Casimir bounds for a Heisenberg magnet in a field on the complete bipartite graph of 2 + 4 sites

Site i has spin sᵢ and spin vector Sᵢ (ħ = 1). Enclose the lowest eigenvalue E₀ of
  (a) H = S₁·S₃ + S₁·S₄ + S₁·S₅ + S₁·S₆ + S₂·S₃ + S₂·S₄ + S₂·S₅ + S₂·S₆ − 2Σᵢ Sᵢᶻ, with all spins 1/2
  (b) H = S₁·S₃ + S₁·S₄ + S₁·S₅ + S₁·S₆ + S₂·S₃ + S₂·S₄ + S₂·S₅ + S₂·S₆ − 6Σᵢ Sᵢᶻ, with spin 1/2 on sites 1 and 2; 3/2 on sites 3, 4, 5 and 6

Bounds are rounded outwards (lower ones down, upper ones up).

(a) Giving each term its own lowest eigenvalue, E₀ ≥ −12. Larger blocks can do better, and the addition of angular momenta solves some of them.

If the spins of two groups of sites add up to p ≥ q, the scalar product of their spin vectors is at least −q(p + 1). Two groups of sites whose spins add up to p and q have, at total spin S, a scalar product of at least [S(S+1) − p(p+1) − q(q+1)]/2. When a block's field μ equals one of its allowed values of S, S(S+1)/2 − μS is least there. Allowing single bonds to take shares of the field, write H as the sum of the left sides in
  −S₃ᶻ ≥ −1/2
  2(−S₄ᶻ) ≥ −1
  −S₅ᶻ ≥ −1/2
  S₁·S₃ − (S₁ + S₃)ᶻ ≥ (2 − 2·(3/4))/2 − 1 = −3/4
  S₁·S₄ ≥ −(1/2)·(3/2) = −3/4
  S₁·S₅ ≥ −3/4
  S₁·S₆ − (S₁ + S₆)ᶻ ≥ −3/4
  S₂·S₃ ≥ −3/4
  S₂·S₄ ≥ −3/4
  S₂·S₅ − (S₂ + S₅)ᶻ ≥ −3/4
  S₂·S₆ − (S₂ + S₆)ᶻ ≥ −3/4
The shared terms add up: −1 − 1 = −2 for S₃ᶻ, S₅ᶻ, S₁ᶻ, S₆ᶻ, S₂ᶻ. So E₀ ≥ −8.

Allowing stars (a site with some of its neighbours), write H as the sum of the left sides in
  (2/3)[S₁·(S₃ + S₄) − (3/2)(S₁ + S₃ + S₄)ᶻ] ≥ (2/3)[(15/4 − 3/4 − 2)/2 − 9/4] = −7/6
  (2/3)[S₁·(S₅ + S₆) − (3/2)(S₁ + S₅ + S₆)ᶻ] ≥ −7/6
  (1/3)S₁·(S₃ + S₄ + S₅ + S₆) ≥ −(1/3)·(1/2)·3 = −1/2
  (2/3)[S₂·(S₃ + S₆) − (3/2)(S₂ + S₃ + S₆)ᶻ] ≥ −7/6
  (2/3)[S₂·(S₄ + S₅) − (3/2)(S₂ + S₄ + S₅)ᶻ] ≥ −7/6
  (1/3)S₂·(S₃ + S₄ + S₅ + S₆) ≥ −1/2
Here 2/3 + 1/3 = 1 for S₁·S₃, S₁·S₄, S₁·S₅, S₁·S₆, S₂·S₃, S₂·S₆, S₂·S₄, S₂·S₅; −(2/3)·(3/2) − (2/3)·(3/2) = −2 for S₁ᶻ, S₃ᶻ, S₄ᶻ, S₅ᶻ, S₆ᶻ, S₂ᶻ. So E₀ ≥ −17/3 ≥ −5.6667.

Allowing bipartite blocks (two groups with every bond between them), write H as the sum of the left sides in
  (S₁ + S₂)·(S₃ + S₄ + S₅ + S₆) − 2(S₁ + S₂ + S₃ + S₄ + S₅ + S₆)ᶻ ≥ (6 − 2 − 6)/2 − 4 = −5
Here −1·2 = −2 for S₁ᶻ, S₂ᶻ, S₃ᶻ, S₄ᶻ, S₅ᶻ, S₆ᶻ. So E₀ ≥ −5.

For an upper bound, take the state with
  S₃ + S₄ + S₅ + S₆ (spin 2) and S₁ + S₂ (spin 1) coupled to spin 1 up, with scalar product −3 and ⟨S₁ᶻ⟩ = ⟨S₂ᶻ⟩ = −1/4, ⟨S₃ᶻ⟩ = ⟨S₄ᶻ⟩ = ⟨S₅ᶻ⟩ = ⟨S₆ᶻ⟩ = 3/8
In a group of sites at its largest spin p, Sᵢ acts as sᵢ/p times the group's spin, and an inner bond gives sᵢsⱼ. The moments follow from a rule: if spins p and q are coupled to total spin S with Sᶻ = S, the first has the mean z component [S(S+1) + p(p+1) − q(q+1)]/(2S + 2). This gives ⟨H⟩ = −3/8 − 3/8 − 3/8 − 3/8 − 3/8 − 3/8 − 3/8 − 3/8 − 2 = −5. The bounds meet, so E₀ = −5.

(b) Term by term, E₀ ≥ −52.

Allowing single bonds to take shares of the field, write H as the sum of the left sides in
  2(−S₃ᶻ) ≥ −3
  6(−S₄ᶻ) ≥ −9
  2(−S₅ᶻ) ≥ −3
  2(−S₆ᶻ) ≥ −3
  S₁·S₃ − 2(S₁ + S₃)ᶻ ≥ (6 − 3/4 − 15/4)/2 − 4 = −13/4
  S₁·S₄ ≥ −(1/2)·(5/2) = −5/4
  S₁·S₅ − 2(S₁ + S₅)ᶻ ≥ −13/4
  S₁·S₆ − 2(S₁ + S₆)ᶻ ≥ −13/4
  S₂·S₃ − 2(S₂ + S₃)ᶻ ≥ −13/4
  S₂·S₄ ≥ −5/4
  S₂·S₅ − 2(S₂ + S₅)ᶻ ≥ −13/4
  S₂·S₆ − 2(S₂ + S₆)ᶻ ≥ −13/4
Here −2 − 1·2 − 1·2 = −6 for S₃ᶻ, S₅ᶻ, S₆ᶻ; −1·2 − 1·2 − 1·2 = −6 for S₁ᶻ, S₂ᶻ. So E₀ ≥ −40.

Allowing stars, write H as the sum of the left sides in
  (6/7)[S₁·(S₃ + S₄) − (7/2)(S₁ + S₃ + S₄)ᶻ] ≥ (6/7)[(63/4 − 3/4 − 12)/2 − 49/4] = −129/14
  (6/7)[S₁·(S₅ + S₆) − (7/2)(S₁ + S₅ + S₆)ᶻ] ≥ −129/14
  (1/7)S₁·(S₃ + S₄ + S₅ + S₆) ≥ −(1/7)·(1/2)·7 = −1/2
  (6/7)[S₂·(S₃ + S₆) − (7/2)(S₂ + S₃ + S₆)ᶻ] ≥ −129/14
  (6/7)[S₂·(S₄ + S₅) − (7/2)(S₂ + S₄ + S₅)ᶻ] ≥ −129/14
  (1/7)S₂·(S₃ + S₄ + S₅ + S₆) ≥ −1/2
Here 6/7 + 1/7 = 1 for S₁·S₃, S₁·S₄, S₁·S₅, S₁·S₆, S₂·S₃, S₂·S₆, S₂·S₄, S₂·S₅; −(6/7)·(7/2) − (6/7)·(7/2) = −6 for S₁ᶻ, S₃ᶻ, S₄ᶻ, S₅ᶻ, S₆ᶻ, S₂ᶻ. So E₀ ≥ −265/7 ≥ −37.8572.

Allowing bipartite blocks, write H as the sum of the left sides in
  (S₁ + S₂)·(S₃ + S₄ + S₅ + S₆) − 6(S₁ + S₂ + S₃ + S₄ + S₅ + S₆)ᶻ ≥ (42 − 2 − 42)/2 − 36 = −37
Here −1·6 = −6 for S₁ᶻ, S₂ᶻ, S₃ᶻ, S₄ᶻ, S₅ᶻ, S₆ᶻ. So E₀ ≥ −37.

For an upper bound, take the state with
  S₃ + S₄ + S₅ + S₆ (spin 6) and S₁ + S₂ (spin 1) coupled to spin 5 up, with scalar product −7 and ⟨S₁ᶻ⟩ = ⟨S₂ᶻ⟩ = −5/12, ⟨S₃ᶻ⟩ = ⟨S₄ᶻ⟩ = ⟨S₅ᶻ⟩ = ⟨S₆ᶻ⟩ = 35/24
This gives ⟨H⟩ = −7/8 − 7/8 − 7/8 − 7/8 − 7/8 − 7/8 − 7/8 − 7/8 − 6·5 = −37. The bounds meet, so E₀ = −37.